Adsorbed layer on the honeycomb lattice, with a hard core, V₇, V₈, V₉ and V₁₀

The infinite honeycomb lattice consists of the integer points (x, y) with x − y not divisible by 3, with metric R² = x² + xy + y². Each site has an occupation n = 0 or 1, and H = Σ V nᵢnⱼ, counting each pair once, with couplings labelled by symmetry class. No two particles may form a pair of class 1, 2, 3, 4, 5 or 6. The particles model adatoms on the threefold hollows of a close-packed layer, ignoring any lower symmetry of the substrate.

class | R² | example | pairs per site
1 | 1 | (1,0) to (0,1) | 3/2
2 | 3 | (2,0) to (0,1) | 3
3 | 4 | (−1,0) to (1,0) | 3/2
4 | 7 | (−2,0) to (0,1) | 3
5 | 9 | (−2,0) to (1,0) | 3
6 | 12 | (−2,0) to (0,2) | 3
7 | 13 | (4,0) to (0,1) | 3
8 | 16 | (−2,0) to (2,0) | 3/2
9 | 19 | (−2,0) to (1,2) | 3
10 | 21 | (1,0) to (0,5) | 6

Bound the least energy per site E₀ at each coverage θ from 0 to close packing, for (V₇, V₈, V₉, V₁₀) = (6, 2, 6, −7), (8, 6, −4, 3), (4, −2, 2, −1) and (8, 5, 3, 1).

With spatial averages θ = ⟨n⟩ and P = ⟨nᵢnⱼ⟩, the energy per site is E = 3V₇P₇ + (3/2)V₈P₈ + 3V₉P₉ + 6V₁₀P₁₀. An inequality that holds in every state of a small cluster can be averaged over all the cluster's symmetry images. That makes it a linear constraint on these moments in any configuration, periodic or not. Below, a, b, c, … are the values on a cluster's sites, in order, and brackets give the classes of their pairs. Coexisting domains of two structures attain the chord between their points (θ, E). Kanamori's method proves a chord to be E₀ by writing E minus the chord as a sum of nonnegative terms.

For (6, 2, 6, −7), E = 18P₇ + 3P₈ + 18P₉ − 42P₁₀. A search of periodic cells suggests these structures, with moments (θ, P₇, P₈, P₉, P₁₀):
I: the empty lattice; (0, 0, 0, 0, 0); E = 0
II: particles only where 4x − y ≡ 2 mod 21 (14-site √7×√7 cell); (1/14, 0, 0, 0, 1/28); E = −3/2
III: particles only where 4x − y ≡ 1, 17 mod 33 (22-site cell); (1/11, 1/33, 1/33, 1/66, 1/66); E = 3/11

On the 4-site cluster a (1,−1), b (1,0), c (5,0), d (0,1) [ab, ad, bd excluded; bc in class 8; ac, cd in 10], the integer N = a+b−c+d has ⟨N⟩ = 2θ and ⟨N²⟩ = 4θ − 2P₈ − 4P₁₀, so N(N−1) ≥ 0 gives L₁ = θ − P₈ − 2P₁₀ ≥ 0.
Chord I–II is exact, as E + 21θ = 21L₁ + 18P₇ + 24P₈ + 18P₉ ≥ 0.
On the 4-site cluster a (1,0), b (0,1), c (3,1), d (0,5) [ab, ac, bc excluded; cd in 7; bd in 8; ad in 10], N = a+b+c−d has ⟨N⟩ = 2θ and ⟨N²⟩ = 4θ − 2P₇ − 2P₈ − 2P₁₀, so N(N−1) ≥ 0 gives L₂ = θ − P₇ − P₈ − P₁₀ ≥ 0.
On a (2,−2), b (0,−1), c (1,−1), d (3,−1), e (−1,0), f (1,0), g (2,0), k (−1,1), l (0,1), m (2,1), o (−2,2), p (0,2), r (1,2), s (−1,3) [81 pairs excluded; ar, br, bs, de, em, mo in 7; ao, ds in 8; as, do in 9], N = a+b+c+d+e+f+g+k+l+m+o+p+r+s has ⟨N⟩ = 14θ and ⟨N²⟩ = 14θ + 12P₇ + 4P₈ + 4P₉, so (N−1)(N−2) ≥ 0 gives L₃ = 1 − 14θ + 6P₇ + 2P₈ + 2P₉ ≥ 0.
On a (1,−3), b (2,−2), c (0,−1), d (1,−1), e (3,−1), f (2,0), g (4,0), k (−1,1), l (0,1), m (2,1), o (0,2), p (−2,3), add these lines, whose means follow the arrows:
  a + g + p → 3θ
  −(af + al + dg + dp + fp + gl) → −6P₇
  −(am + ao + bp + cg + ep + gk) → −6P₁₀
Over 32 allowed states the least sum is 0, so L₄ = θ − 2P₇ − 2P₁₀ ≥ 0.
Chord II–III is not proved: E − (91θ − 191/23) = (117/23)L₁ + (196/23)L₂ + (191/23)L₃ + (268/23)L₄ + (32/23)P₉ ≥ 0 falls 7/23 short, at moments (2/23, 1/46, 1/23, 0, 1/46) for which no structure was found.
On a (3,−1), b (1,0), c (4,0), d (−1,1), e (0,4) [ab, ac, ad, bc, bd excluded; be, de in 7; ce in 8; ae in 9; cd in 10], L₅ = ⟨cd(1−e) + e(1−a)(1−b)(1−c)(1−d)⟩ = θ − 2P₇ − P₈ − P₉ + P₁₀ ≥ 0.
Also 1/11 − θ = (1/11)L₃ + (1/11)L₄ + (2/11)L₅, so III is close-packed.

A linear program at fixed θ also bounds E₀, starting from the range that the one-site moment leaves each term alone (Fréchet's inequalities). The table gives its bound at the θ of II and III as larger clusters are admitted, and the worst gap there, relative to |E| = 3/2 of II.

θ | 1/14 | 1/11 | gap
each term alone (Fréchet) | −3 | −42/11 | 273%
plus L on ≤ 4 sites | −3/2 | −21/11 | 145%
plus L on ≤ 5 sites | −3/2 | −21/11 | 145%
plus L on ≤ 12 sites | −3/2 | −21/11 | 145%
plus L on ≤ 14 sites | −3/2 | 0 | 18%

For (8, 6, −4, 3), E = 24P₇ + 9P₈ − 12P₉ + 18P₁₀. The candidates are:
I: θ = 0, E = 0
IV: particles only where 7x − y ≡ 1, 20 mod 45 (30-site cell); (1/15, 0, 0, 1/30, 0); E = −2/5
V: particles only at (4,0), (0,1), with periods (3,3), (6,−6) (24-site cell); (1/12, 1/36, 0, 1/36, 0); E = 1/3
III: θ = 1/11, E = 12/11

On a (2,−3), b (4,−3), c (−1,0), d (4,0), e (−1,1), f (0,1), g (2,1), k (3,1), l (0,2), m (1,2), add:
  a + b → 2θ
  −(ae + bk) → −2P₇
  −(ag + bf) → −2P₈
  −(ad + al + bc + bm) → −4P₉
  ck + de − (am + bl) → 0, in class 10
Over 33 allowed states the least sum is 0, so L₆ = θ − P₇ − P₈ − 2P₉ ≥ 0.
Chord I–IV is exact, as E + 6θ = 6L₆ + 30P₇ + 15P₈ + 18P₁₀ ≥ 0.
On the sites of L₆, add:
  a + b → 2θ
  −(ae + bk) → −2P₇
  ek − (ag + bf) → −P₈
  −(ad + al + bc + bm) → −4P₉
  ck + de − (ak + am + be + bl) → −2P₁₀
Over 33 allowed states the least sum is 0, so L₇ = 2θ − 2P₇ − P₈ − 4P₉ − 2P₁₀ ≥ 0.
On a (2,−2), b (3,−2), c (0,−1), d (1,−1), e (3,−1), f (4,−1), g (−1,0), k (1,0), l (2,0), m (4,0), o (−1,1), p (0,1), r (2,1), s (3,1), t (0,2), u (1,2), v (3,2), w (1,3), β (2,3), add:
  −2(a + b + c + d + e + f + k + l + m + o + p + r + s + t + u + v + w) → −34θ
  2(as + au + bo + bt + cu + dm + ft + fw + mp + pv) + eg + eβ → 22P₇
  2(bv + cf + dw + os) → 8P₈
  2(bw + cs + dv + fo) → 8P₉
  2(av + aw + cm + cw + mo + ov) → 12P₁₀
  2cv − 2gβ → 0, in a further class 12, with R² = 27
Over 65 allowed states the least sum is −2, so L₈ = 1 − 17θ + 11P₇ + 4P₈ + 4P₉ + 6P₁₀ ≥ 0.
Chord IV–V is exact, as E − (44θ − 10/3) = (32/3)L₆ + L₇ + (10/3)L₈ + (22/3)P₈ ≥ 0.
On a (0,−2), b (2,−2), c (0,−1), d (1,−1), e (3,−1), f (−2,0), g (−1,0), k (1,0), l (2,0), m (−1,1), o (0,1), p (2,1), r (−2,2), s (0,2), t (1,2) [90 pairs excluded; ae, bt, ct, eg, gp, pr in 7; as, br, fl in 8; ap, er, ft in 9; at, ef, fp in 10], N = a+b+c+d+e+f+g+k+l+m+o+p+r+s+t has ⟨N⟩ = 15θ and ⟨N²⟩ = 15θ + 12P₇ + 6P₈ + 6P₉ + 6P₁₀, so (N−1)(N−2) ≥ 0 gives L₉ = 1 − 15θ + 6P₇ + 3P₈ + 3P₉ + 3P₁₀ ≥ 0.
Chord V–III is exact, as E − (100θ − 8) = 4L₅ + 6L₆ + 5L₇ + 8L₉ ≥ 0.
So at chemical potential μ the ground state has θ = 1/15 for −6 < μ < 44 and θ = 1/12 for 44 < μ < 100. At θ = 1/11 the linear program's bound, with Fréchet's inequalities always kept, drops from 12/11 to 23/22 without L₅ and 17/22 without L₉. No other single L matters there.

For (4, −2, 2, −1), E = 12P₇ − 3P₈ + 6P₉ − 6P₁₀. The candidates are:
I: θ = 0, E = 0
VI: particles only at (4,−3), (0,1), (5,1), (0,5), with periods (9,0), (0,9) (54-site 3√3×3√3 cell); (2/27, 0, 1/27, 0, 1/54); E = −2/9
VII: particles only where 4x − y ≡ 1, 17 mod 36 (24-site cell); (1/12, 1/72, 1/18, 0, 1/72); E = −1/12
III: θ = 1/11, E = 3/11

Chord I–VI is exact, as E + 3θ = 3L₁ + 12P₇ + 6P₉ ≥ 0.
On a (0,−1), b (1,−1), c (−2,0), d (−1,0), e (1,0), f (2,0), g (−1,1), k (0,1), l (2,1), m (−3,2), o (−2,2), p (0,2), r (1,2), s (−2,3), t (−1,3) [91 pairs excluded; ar, at, bm, bs, ct, dl, fs, lo in 7; cf, mr in 8; cr, fm in 9; cl, lm in 10], N = a+b+c+d+e+f+g+k+l+m+o+p+r+s+t has ⟨N⟩ = 15θ and ⟨N²⟩ = 15θ + 16P₇ + 4P₈ + 4P₉ + 4P₁₀, so (N−1)(N−2) ≥ 0 gives L₁₀ = 1 − 15θ + 8P₇ + 2P₈ + 2P₉ + 2P₁₀ ≥ 0.
On a (0,−2), b (2,−2), c (3,−2), d (5,−2), e (0,−1), f (1,−1), g (3,−1), k (4,−1), l (−1,0), m (1,0), o (2,0), p (4,0), r (−1,1), s (0,1), t (2,1), u (3,1), v (−2,2), w (0,2), β (1,2), γ (3,2), add:
  −2(b + c + e + f + g + k + l + m + o + p + r + s + t + u + w + β) → −32θ
  2(bu + bβ + cr + cw + eβ + fp + gl + kw + lt + ps) → 20P₇
  2(ek + ru) → 4P₈
  2(eu + kr) → 4P₉
  2(ep + kl + lu + pr) + aβ + bγ + cv + dw → 12P₁₀
  2lp − (ad + vγ) → 0, in a further class 11, with R² = 25
Over 80 allowed states the least sum is −2, so L₁₁ = 1 − 16θ + 10P₇ + 2P₈ + 2P₉ + 6P₁₀ ≥ 0.
Chord VI–VII is exact, as E − (15θ − 4/3) = (17/3)L₁ + (2/3)L₁₀ + (2/3)L₁₁ + (10/3)P₉ ≥ 0.
On a (1,0), b (5,0), c (0,1), d (0,2), e (1,3) [ac, ad, ae, cd, ce, de excluded; be in 7; ab in 8; bd in 9; bc in 10], L₁₂ = ⟨b(1−a)(1−c)(1−d)(1−e)⟩ = θ − P₇ − P₈ − P₉ − P₁₀ ≥ 0.
On a (0,−1), b (4,−1), c (−1,0), d (4,0), e (−1,1), f (3,1), g (0,2), k (1,2), l (−1,3), m (1,3), add:
  a + b → 2θ
  −(ak + al + bg + bm) → −4P₇
  −2ab → −2P₈
  cm + dl − (af + be) → 0, in class 9
  am + bl − (ad + bc) → 0, in class 10
Over 32 allowed states the least sum is 0, so L₁₃ = θ − 2P₇ − P₈ ≥ 0.
Chord VII–III is not proved: E − (47θ − 94/23) = (66/23)L₁ + (72/23)L₃ + (22/23)L₁₀ + (50/23)L₁₂ + (141/23)L₁₃ ≥ 0 falls 2/23 short, at moments (2/23, 1/46, 1/23, 0, 1/46) for which no structure was found.
So θ = 2/27 for −3 < μ < 15. This leaves out the structures next to an unproved chord. At θ = 1/11 the linear program's bound drops from 3/11 to 3/22 without L₁₃. No other single L matters there.

For (8, 5, 3, 1), E = 24P₇ + (15/2)P₈ + 9P₉ + 6P₁₀. The candidates are:
I: θ = 0, E = 0
VIII: particles only at (1,0), with periods (3,3), (−3,6) (18-site 3×3 cell); (1/18, 0, 0, 0, 0); E = 0
II: θ = 1/14, E = 3/14
III: θ = 1/11, E = 13/11

Chord I–VIII is exact, as E = 24P₇ + (15/2)P₈ + 9P₉ + 6P₁₀ ≥ 0.
On a (2,−2), b (3,−2), c (0,−1), d (1,−1), e (3,−1), f (4,−1), g (−1,0), k (1,0), l (2,0), m (4,0), o (−1,1), p (0,1), r (2,1), s (3,1), t (−2,2), u (0,2), v (1,2), w (3,2), β (−1,3), γ (1,3), add:
  −(a + b + c + d + e + f + g + k + l + m + o + p + r + s + u + v + β + γ) → −18θ
  as + av + bo + bu + cv + cβ + dm + eg + fu + fγ + gr + mp → 12P₇
  at + bw + cf + dγ + eβ + os → 6P₈
  aβ + bγ + cs + fo + gγ + mβ → 6P₉
  aγ + bβ + cm + cγ + fg + fβ + gs + mo → 8P₁₀
  gm − tw → 0, in class 11
Over 83 allowed states the least sum is −1, so L₁₄ = 1 − 18θ + 12P₇ + 6P₈ + 6P₉ + 8P₁₀ ≥ 0.
Chord VIII–II is exact, as E − ((27/2)θ − 3/4) = (3/4)L₁₄ + 15P₇ + 3P₈ + (9/2)P₉ ≥ 0.
On a (0,−2), b (2,−2), c (3,−2), d (0,−1), e (1,−1), f (3,−1), g (−2,0), k (−1,0), l (1,0), m (2,0), o (−1,1), p (0,1), r (2,1), s (−2,2), t (0,2), u (1,2) [101 pairs excluded; af, bu, co, ct, du, fk, kr, rs in 7; at, bs, gm in 8; ar, cg, fs, gu in 9; au, cs, fg, gr in 10], N = a+b+c+d+e+f+g+k+l+m+o+p+r+s+t+u has ⟨N⟩ = 16θ and ⟨N²⟩ = 16θ + 16P₇ + 6P₈ + 8P₉ + 8P₁₀, so (N−1)(N−2) ≥ 0 gives L₁₅ = 1 − 16θ + 8P₇ + 3P₈ + 4P₉ + 4P₁₀ ≥ 0.
Chord II–III is not proved: E − ((149/3)θ − 461/138) = (11/46)L₁ + (29/23)L₃ + (127/138)L₁₀ + (7/69)L₁₃ + (80/69)L₁₅ ≥ 0 falls 1/138 short, at moments (2/23, 1/46, 1/23, 0, 1/46) for which no structure was found.
So θ = 1/18 for 0 < μ < 27/2. This leaves out the structures next to an unproved chord.

The searches whose results were kept took 0.9 s, with candidate clusters and inequalities already listed.